Consistent marginals for the spin-(1, ½) XXZ chain with single-ion anisotropy and rhombic anisotropy

Each cell n ∈ ℤ has spins aₙ and bₙ of lengths 1 and ½ (ħ = 1), and

H = Σₙ [aˣₙbˣₙ + aʸₙbʸₙ + bˣₙaˣₙ₊₁ + bʸₙaʸₙ₊₁ + 0.5 (aᶻₙbᶻₙ + bᶻₙaᶻₙ₊₁) + 0.25 (aᶻₙ)² − 0.1 [(aˣₙ)² − (aʸₙ)²]].

Bound the ground-state energy per cell, e, by requiring a cluster's density matrix to look translation invariant.

Gaps and percentages come from the printed, rounded numbers, unless stated otherwise.

On the consecutive sites a₁, b₁, a₂, b₂, a₃ (written a₁…a₃), sharing each term equally among its copies gives

K = (1/2) (aˣ₁bˣ₁ + aʸ₁bʸ₁ + aˣ₂bˣ₂ + aʸ₂bʸ₂ + bˣ₁aˣ₂ + bʸ₁aʸ₂ + bˣ₂aˣ₃ + bʸ₂aʸ₃) + (1/4) (aᶻ₁bᶻ₁ + aᶻ₂bᶻ₂ + bᶻ₁aᶻ₂ + bᶻ₂aᶻ₃) + (1/12) [(aᶻ₁)² + (aᶻ₂)² + (aᶻ₃)²] − (1/30) [(aˣ₁)² − (aʸ₁)² + (aˣ₂)² − (aʸ₂)² + (aˣ₃)² − (aʸ₃)²],

whose translates add up to H. The sectors of K begin at −1.23801 for even parity of the number of steps down from all spins up and −1.206 for odd. So e ≥ −1.2381 (bounds are verified and rounded outwards). Averaged over translations, the true state has the same reduced density matrix (marginal) on a₁b₁a₂ and a₂b₂a₃, and minimizing ⟨K⟩ under that condition raises the bound to −1.2204. To see what matters, each row below requires one more operator to have the same mean on all its copies in the cluster. Each was picked for its gain and simplicity, from up to 13 tried at that step.

operator | copies' means in the previous optimal density matrix | e ≥ | part of the full gain so far | lost if only this row is dropped (from unrounded values)
(aᶻₙ)² | 0.35, 0.46, 0.35 | −1.2332 | 28% | 21%
aˣₙbˣₙ + aʸₙbʸₙ | −0.628, −0.561 | −1.2265 | 66% | 31%
(aˣₙ)² − (aʸₙ)² | 0.20, 0.11, 0.19 | −1.2231 | 85% | 22%
aˣₙbˣₙ(aˣₙ₊₁)² | −0.330, −0.339 | −1.2221 | 90% | 9%
aʸₙbʸₙ(aᶻₙ₊₁)² | −0.077, −0.087 | −1.2216 | 93% | 0.2%
(aᶻₙ)²bᶻₙaᶻₙ₊₁ | −0.023, −0.016 | −1.2212 | 95% | 3%
bˣₙaˣₙ₊₁ | −0.336, −0.332 | −1.2210 | 97% | 1%

The multipliers of these conditions add terms that cancel between translates. Rounded, they give the certificate

K′ = 0.1 (aˣ₁bˣ₁ + aʸ₁bʸ₁) + 0.9 (aˣ₂bˣ₂ + aʸ₂bʸ₂) + 0.5 (bˣ₁aˣ₂ + bʸ₁aʸ₂) + 0.5 (bˣ₂aˣ₃ + bʸ₂aʸ₃) + 0.25 aᶻ₁bᶻ₁ + 0.25 aᶻ₂bᶻ₂ + 0.25 bᶻ₁aᶻ₂ + 0.25 bᶻ₂aᶻ₃ + 0.2 (aᶻ₂)² + 0.05 (aᶻ₃)² + 0.05 [(aˣ₁)² − (aʸ₁)²] − 0.15 [(aˣ₂)² − (aʸ₂)²] + 0.3 aˣ₁bˣ₁(aˣ₂)² − 0.3 aˣ₂bˣ₂(aˣ₃)² + 0.05 aʸ₁bʸ₁(aᶻ₂)² − 0.05 aʸ₂bʸ₂(aᶻ₃)² − 0.15 (aᶻ₁)²bᶻ₁aᶻ₂ + 0.15 (aᶻ₂)²bᶻ₂aᶻ₃ − 0.1 bˣ₁aˣ₂ + 0.1 bˣ₂aˣ₃.

The sectors of K′ begin at −1.22194 for even parity and −1.194 for odd. So e ≥ −1.2220. The last row's −1.2210 uses the multipliers before rounding, and the full −1.2204 uses all the conditions, in separate certificates.

Matrix-product states of bond dimension χ give e ≤ −1.180 (χ = 2), −1.186 (χ = 4) and −1.187 (χ = 8 to 32). The best product state found has −0.928, so the correlation energy is about 0.259. The table's three lower bounds impose no condition, equal means for the terms of H, and equal marginals. The gap from the third to −1.187 is given relative to the correlation energy.

best cluster tried of each length | states | no condition | terms of H | marginals | gap | time
a₁b₁a₂ | 18 | −1.262 | −1.262 | −1.262 | 29% | 0.02 s
a₁…b₂ | 36 | −1.333 | −1.258 | −1.258 | 27% | 0.04 s
a₁…a₃ | 108 | −1.2381 | −1.223 | −1.2204 | 13% | 0.08 s
a₁…b₃ | 216 | −1.258 | −1.210 | −1.205 | 6.9% | 0.4 s
b₁…b₄ | 432 | −1.285 | −1.209 | −1.204 | 6.6% | 3 s

Hence −1.204 ≤ e ≤ −1.187. The lower bound comes from the marginals on b₁…b₄, by a separate certificate that is not printed. On b₁…b₄, operators outside H close 23% of the gap left at −1.209.

uncertified mean (a selection) | optimum on 5 spins | on 7 | trial state
aˣₙbˣₙ + aʸₙbʸₙ | −0.592 | −0.584 | −0.573
bˣₙaˣₙ₊₁ + bʸₙaʸₙ₊₁ | −0.592 | −0.584 | −0.573
aᶻₙbᶻₙ | −0.132 | −0.131 | −0.135
bᶻₙaᶻₙ₊₁ | −0.132 | −0.131 | −0.135
(aᶻₙ)² | 0.413 | 0.425 | 0.460
(aˣₙ)² − (aʸₙ)² | 0.081 | 0.106 | 0.219
aˣₙbˣₙ(aˣₙ₊₁)² | −0.322 | −0.327 | −0.367
aʸₙbʸₙ(aᶻₙ₊₁)² | −0.081 | −0.083 | −0.083

The optimum has entropy under 0.01 bits on a₁…a₃ but 1.54 on a₁b₁a₂, a drop that no translation-invariant state can have. On b₁…b₄ the drop is 1.2 bits.

With coefficient g on O = (aˣₙ)² − (aʸₙ)², equal marginals within a₁…b₃ and freshly optimized trial states with χ ≤ 16 give:

g | e ≥ | e ≤ | product state | gap | ⟨O⟩ at the optimum | in the trial state
−0.05 | −1.201 | −1.177 | −0.905 | 8.8% | 0.054 | 0.163
−0.1 | −1.205 | −1.187 | −0.928 | 6.9% | 0.110 | 0.219
−0.15 | −1.212 | −1.199 | −0.951 | 5.2% | 0.166 | 0.260
−0.2 | −1.2215 | −1.2129 | −0.9753 | 3.6% | 0.220 | 0.293
−0.3 | −1.2482 | −1.2450 | −1.0253 | 1.5% | 0.311 | 0.347